Blume–Emery–Griffiths model on the breathing pyrochlore lattice, with J₁, J₂, J₃, J₄, K₁ and D

The infinite breathing pyrochlore lattice has sites (0,0,0), (2,2,0), (2,0,2), (0,2,2), repeated with periods (5,5,0), (5,0,5) and (0,5,5), with metric R² = x² + y² + z². Each site has a spin S = 0 or ±1, and H = Σ J SᵢSⱼ + Σ K Sᵢ²Sⱼ² + Σ D Sᵢ², counting each pair once, with couplings labelled by symmetry class.

class | R² | example | pairs per site
1 | 8 | (0,0,0) to (2,2,0) | 3/2
2 | 18 | (−3,−3,0) to (0,0,0) | 3/2
3 | 38 | (0,0,0) to (5,−3,2) | 6
4 | 50 | (0,0,0) to (−5,5,0) | 3

Bound the ground-state energy per site, E₀, for (J₁, J₂, J₃, J₄, K₁, D) = (−4, 1, 1, 1, 1, 1), (5, −2, 3, 5, 5, 11), (−4, 1, −1, 1, 4, 2) and (−20, 6, 3, −5, 20, 2).

With spatial averages Q = ⟨S²⟩, C = ⟨SᵢSⱼ⟩ and X = ⟨Sᵢ²Sⱼ²⟩, the energy per site is E = (3/2)J₁C₁ + (3/2)J₂C₂ + 6J₃C₃ + 3J₄C₄ + (3/2)K₁X₁ + DQ. An inequality that holds in every state of a small cluster can be averaged over all the cluster's symmetry images. That makes it a linear constraint on these moments in any configuration, periodic or not. Below, a, b, c, … are the values on a cluster's sites, in order, and brackets give the classes of their pairs. Each step adds a constraint that the last optimum violates, and minimizes E again. The steps were picked from a wider search, with the final certificate known.

For (−4, 1, 1, 1, 1, 1), E = Q − 6C₁ + (3/2)C₂ + 6C₃ + 3C₄ + (3/2)X₁. Term by term, E ≥ −33/2 at the moments (Q, C₁, C₂, C₃, C₄, X₁) = (0, 1, −1, −1, −1, 0).
On the pair a (0,0,0), b (2,2,0) [in class 1], the integer N = a−b has ⟨N⟩ = 0 and ⟨N²⟩ = 2Q − 2C₁, so N(N−1) ≥ 0 gives L₁ = Q − C₁ ≥ 0. It was −1 at the last optimum; now linear programming gives E ≥ −31/2 at (1, 1, −1, −1, −1, 0).
On the sites of L₁, −ab + a²b² ≥ 0 in all 3² states, so L₂ = −C₁ + X₁ ≥ 0. It was −1; now E ≥ −14 at (1, 1, −1, −1, −1, 1).
On the equilateral triangle a (−5,2,−3), b (0,0,0), c (−3,5,2) [all pairs in class 3], ab + ac + bc ≥ −1 in all 3³ states, so L₃ = 1 + 3C₃ ≥ 0. It was −2; now E ≥ −10 at (1, 1, −1, −1/3, −1, 1).
On (0,0,0), (−5,5,0), (−5,0,5) [all pairs in class 4], ab + ac + bc ≥ −1 in all 3³ states, so L₄ = 1 + 3C₄ ≥ 0. It was −2; now E ≥ −8 at (1, 1, −1, −1/3, −1/3, 1).
On (−3,0,−3), (−3,−3,0), (0,0,0) [all pairs in class 2], ab + ac + bc ≥ −1 in all 3³ states, so L₅ = 1 + 3C₂ ≥ 0. It was −2; now E ≥ −7 at (1, 1, −1/3, −1/3, −1/3, 1).
The certificate is E + 7 = L₁ + (3/2)L₂ + 2L₃ + L₄ + (1/2)L₅ + (7/2)(1 − C₁), in which no term is negative. From above, a search of periodic cells suggests S = −1 where y ≡ 0 mod 2; otherwise S = +1 (8-site cell). Per cell SᵢSⱼ sums to 12 over 12, −4 over 12, −16 over 48 and −8 over 24 pairs, which matches the optimum, so E₀ = −7.
Relative to the ordering energy (a uniformly random configuration’s energy minus this one’s), 4/3 + 7 = 25/3, the gap went 114%, 102%, 84%, 36%, 12%, 0, and dropping one constraint reopens it to 12% (L₁), 18% (L₂), 48% (L₃), 24% (L₄) or 12% (L₅). For general couplings the multipliers are D on L₁, 3K₁/2 on L₂, 2J₃ on L₃, J₄ on L₄, J₂/2 on L₅ and (−3J₁ − 3K₁ − 2D)/2 on (1 − C₁). Varying J₂ alone, the proof holds for J₂ ≥ 0.

For (5, −2, 3, 5, 5, 11), E = 11Q + (15/2)C₁ − 3C₂ + 18C₃ + 15C₄ + (15/2)X₁. With L₁ to L₅, E ≥ −43/2 at (0, −1, 1, −1/3, −1/3, 0).
On (−3,−3,0), (0,0,0) [in class 2], (b−a)(b−a−1) ≥ 0 gives L₆ = Q − C₂ ≥ 0. It was −1; now E ≥ −37/2 at (0, −1, 0, −1/3, −1/3, 0).
On (0,0,0), (−5,5,0) [in class 4], a² + b² + 2ab ≥ 0 in all 3² states, so L₇ = Q + C₄ ≥ 0. It was −1/3; now E ≥ −95/6 at (1/3, −1, 1/3, −1/3, −1/3, 0).
On the sites of L₁, ab + a²b² ≥ 0 in all 3² states, so L₈ = C₁ + X₁ ≥ 0. It was −1; now E ≥ −25/3 at (1/3, −1, 1/3, −1/3, −1/3, 1).
On the sites of L₄, a² + b² + c² + 2ab + 2ac + 2bc ≥ 0 in all 3³ states, so L₉ = Q + 2C₄ ≥ 0. It was −1/3; now E ≥ −6 at (0, −1, 0, −1/3, 0, 1).
On (−3,0,−3), (0,0,0), (−5,5,0) [ab in class 2; ac in 3; bc in 4], a² + b² − 2ab + ac − bc ≥ 0 in all 3³ states, so L₁₀ = 2Q − 2C₂ + C₃ − C₄ ≥ 0. It was −1/3; now E ≥ −17/3 at (2/3, −1, 2/3, −1/3, −1/3, 1).
On the tetrahedron a (0,0,0), b (−5,5,0), c (0,2,2), d (−5,0,5) [ac in 1; bc, cd in 3; ab, ad, bd in 4], b² + c² + d² + ab + ac + ad + 2bc + 2bd + 2cd ≥ 0 in all 3⁴ states, so L₁₁ = 3Q + C₁ + 4C₃ + 4C₄ ≥ 0. It was −5/3; now E ≥ −35/9 at (8/9, 0, 8/9, −1/3, −1/3, 0).
On (0,0,0), (2,2,0), (2,0,2) [all pairs in class 1], −a² − b² − c² + a²b² + a²c² + b²c² ≥ −1 in all 3³ states, so L₁₂ = 1 − 3Q + 3X₁ ≥ 0. It was −5/3; now E ≥ −13/8 at (1, −2/3, 1, −7/24, −7/24, 2/3).
On the regular tetrahedron a (0,0,0), b (2,2,0), c (2,0,2), d (0,2,2), add these lines, whose means follow the arrows:
  a² + b² + c² + d² → 4Q
  2(ab + ac + ad + bc + bd + cd) → 12C₁
Over 3⁴ states the least sum is 0, so L₁₃ = Q + 3C₁ ≥ 0. It was −1; now E ≥ −3/2 at (1/2, −1/6, 1/2, −1/6, −1/6, 1/6).
The certificate is E + 3/2 = 3L₈ + (3/2)L₁₀ + (33/8)L₁₁ + (3/2)L₁₂ + (1/8)L₁₃. Take S = −1 at (0,−3,−3), (−3,0,−3), (−3,−3,0), (0,0,0); S = +1 at (0,2,2), (−3,5,2), (−3,2,5), (0,5,5); otherwise S = 0, with periods (10,0,0), (0,10,0), (0,0,10) (16-site cell). Per cell SᵢSⱼ sums to −4 over 24, 12 over 24, −16 over 96 and −8 over 48 pairs, which matches the optimum, so E₀ = −3/2.
Relative to the ordering energy, 32/3 + 3/2 = 73/6, the gap went 164%, 140%, 118%, 56%, 37%, 34%, 20%, 1.0%, 0, and dropping one constraint reopens it to 2.7% (L₈), 4.8% (L₁₀), 34% (L₁₁), 20% (L₁₂) or 1.0% (L₁₃). The simpler choice of S = 0 everywhere has moments (0, 0, 0, 0, 0, 0), so the certificate's nonzero term is L₁₂ = 1, and it lies (3/2)·1 = 3/2 above the lower bound.

For (−4, 1, −1, 1, 4, 2), E = 2Q − 6C₁ + (3/2)C₂ − 6C₃ + 3C₄ + 6X₁. With L₁ to L₁₃, E ≥ −13/2 at (0, 0, −1/3, 1, 0, 0).
On a (−3,0,−3), b (−5,2,−3), c (−3,−3,0), d (0,0,0), e (−5,−3,2), f (0,2,2) [ab, ce, df in 1; ac, ad, cd in 2; ae, af, bc, bd, cf, de in 3; be, bf, ef in 4], N = a−b+c+d−e−f has ⟨N⟩ = 0 and ⟨N²⟩ = 6Q − 6C₁ + 6C₂ − 12C₃ + 6C₄, so N(N−1) ≥ 0 gives L₁₄ = Q − C₁ + C₂ − 2C₃ + C₄ ≥ 0. It was −7/3; now E ≥ −5/6 at (1/3, 0, 1/3, 2/3, 2/3, 0).
On the sites of L₁₃, add:
  −(a² + b² + c² + d²) → −4Q
  a²b² + a²c² + a²d² + b²c² + b²d² + c²d² → 6X₁
Over 3⁴ states the least sum is −1, so L₁₅ = 1 − 4Q + 6X₁ ≥ 0. It was −1/3; now E ≥ −3/4 at (1/2, 1/6, 1/2, 5/6, 5/6, 1/6).
On a (0,−3,−3), b (5,2,−3), c (0,0,0), d (2,2,0), e (5,−3,2), f (2,0,2) [cd, cf, df in 1; ac, bd, ef in 2; ad, af, bc, bf, ce, de in 3; ab, ae, be in 4], N = c+d+f−a−b−e has ⟨N⟩ = 0 and ⟨N²⟩ = 6Q + 6C₁ − 6C₂ − 12C₃ + 6C₄, so N(N−1) ≥ 0 gives L₁₆ = Q + C₁ − C₂ − 2C₃ + C₄ ≥ 0. It was −2/3; now E ≥ −1/4 at (1/4, 0, 0, 5/8, 1, 0).
The certificate is E + 1/4 = (9/2)L₂ + (9/4)L₁₄ + (1/4)L₁₅ + (3/4)L₁₆. Take S = +1 where 2x + y ≡ 0, 1, 2, 9 mod 10; otherwise S = 0 (8-site cell). Per cell SᵢSⱼ sums to 2 over 12, 2 over 12, 16 over 48 and 4 over 24 pairs, and the moments are (1/2, 1/6, 1/6, 1/3, 1/6, 1/6), so E₀ = −1/4.
Relative to the ordering energy, 4 + 1/4 = 17/4, the gap went 147%, 14%, 12%, 0, and dropping one constraint reopens it to 35% (L₂), 124% (L₁₄), 2.0% (L₁₅) or 12% (L₁₆). The simpler choice of S = 0 everywhere has moments (0, 0, 0, 0, 0, 0), so the certificate's nonzero term is L₁₅ = 1, and it lies (1/4)·1 = 1/4 above the lower bound.

For (−20, 6, 3, −5, 20, 2), E = 2Q − 30C₁ + 9C₂ + 18C₃ − 15C₄ + 30X₁. With L₁ to L₁₆, E ≥ −70/3 at (1/3, 1/3, −1/3, −1/3, 1, 1/3).
On (5,−5,0), (0,0,0), (2,0,2) [bc in 1; ac in 3; ab in 4], a² + b² − 2ab + ac − bc ≥ 0 in all 3³ states, so L₁₇ = 2Q − C₁ + C₃ − 2C₄ ≥ 0. It was −2; now E ≥ −29/2 at (1, 2/3, −1/3, −1/3, 1/2, 2/3).
On the sites of L₁, −a² − b² + a²b² ≥ −1 in all 3² states, so L₁₈ = 1 − 2Q + X₁ ≥ 0. It was −1/3; now E ≥ −38/3 at (2/3, 1/3, −1/3, −1/3, 1/3, 1/3).
On the regular tetrahedron a (0,−3,−3), b (−3,0,−3), c (−3,−3,0), d (0,0,0), add:
  a² + b² + c² + d² → 4Q
  2(ab + ac + ad + bc + bd + cd) → 12C₂
Over 3⁴ states the least sum is 0, so L₁₉ = Q + 3C₂ ≥ 0. It was −1/3; now E ≥ −12 at (1, 1, −1/3, −1/3, 1/3, 1).
On a (−3,0,−3), b (−5,2,−3), c (0,0,0), d (−5,5,0), e (0,2,2), f (−3,5,2) [ab, ce, df in 1; ac, bd, ef in 2; ad, ae, bc, bf, cf, de in 3; af, be, cd in 4], N = a−b−c+d+e−f has ⟨N⟩ = 0 and ⟨N²⟩ = 6Q − 6C₁ − 6C₂ + 12C₃ − 6C₄, so N(N−1) ≥ 0 gives L₂₀ = Q − C₁ − C₂ + 2C₃ − C₄ ≥ 0. It was −2/3; now E ≥ −77/9 at (2/3, 1/3, −2/9, −1/27, 13/27, 1/3).
On the sites of L₁₃, add:
  −2(a² + b² + c² + d²) → −8Q
  a²b² + a²c² + a²d² + b²c² + b²d² + c²d² → 6X₁
Over 3⁴ states the least sum is −3, so L₂₁ = 3 − 8Q + 6X₁ ≥ 0. It was −1/3; now E ≥ −33/4 at (3/4, 1/2, −1/4, 0, 1/2, 1/2).
The certificate is E + 33/4 = 19L₂ + 4L₁₇ + (11/2)L₁₈ + (16/3)L₁₉ + 7L₂₀ + (11/12)L₂₁. Take S = 0 at (0,−3,−3), (−3,0,−3), (−3,−3,0), (0,0,0), (−3,7,0), (0,−3,7), (−3,0,7), (0,0,10); S = −1 at (2,2,0), (5,5,0), (2,0,2), (0,2,2), (7,5,2), (5,7,2), (5,0,5), (7,2,5), (0,5,5), (2,7,5), (5,2,7), (2,5,7); otherwise S = +1, with periods (10,10,0), (10,0,10), (0,10,10) (32-site cell). Per cell SᵢSⱼ sums to 24 over 48, −12 over 48, 0 over 192 and 48 over 96 pairs, which matches the optimum, so E₀ = −33/4.
Relative to the ordering energy, 44/3 + 33/4 = 275/12, the gap went 66%, 27%, 19%, 16%, 1.3%, 0, and dropping one constraint reopens it to 24% (L₂), 13% (L₁₇), 4.0% (L₁₈), 7.6% (L₁₉), 16% (L₂₀) or 1.3% (L₂₁). As C₂ = −1/4 + (1/2)L₁₈ + (1/3)L₁₉ − (1/12)L₂₁, any configuration within ε of E₀ has −1/4 − (1/11)ε ≤ C₂ ≤ −1/4 + (1/11)ε.

The searches whose results were kept took 0.7 s.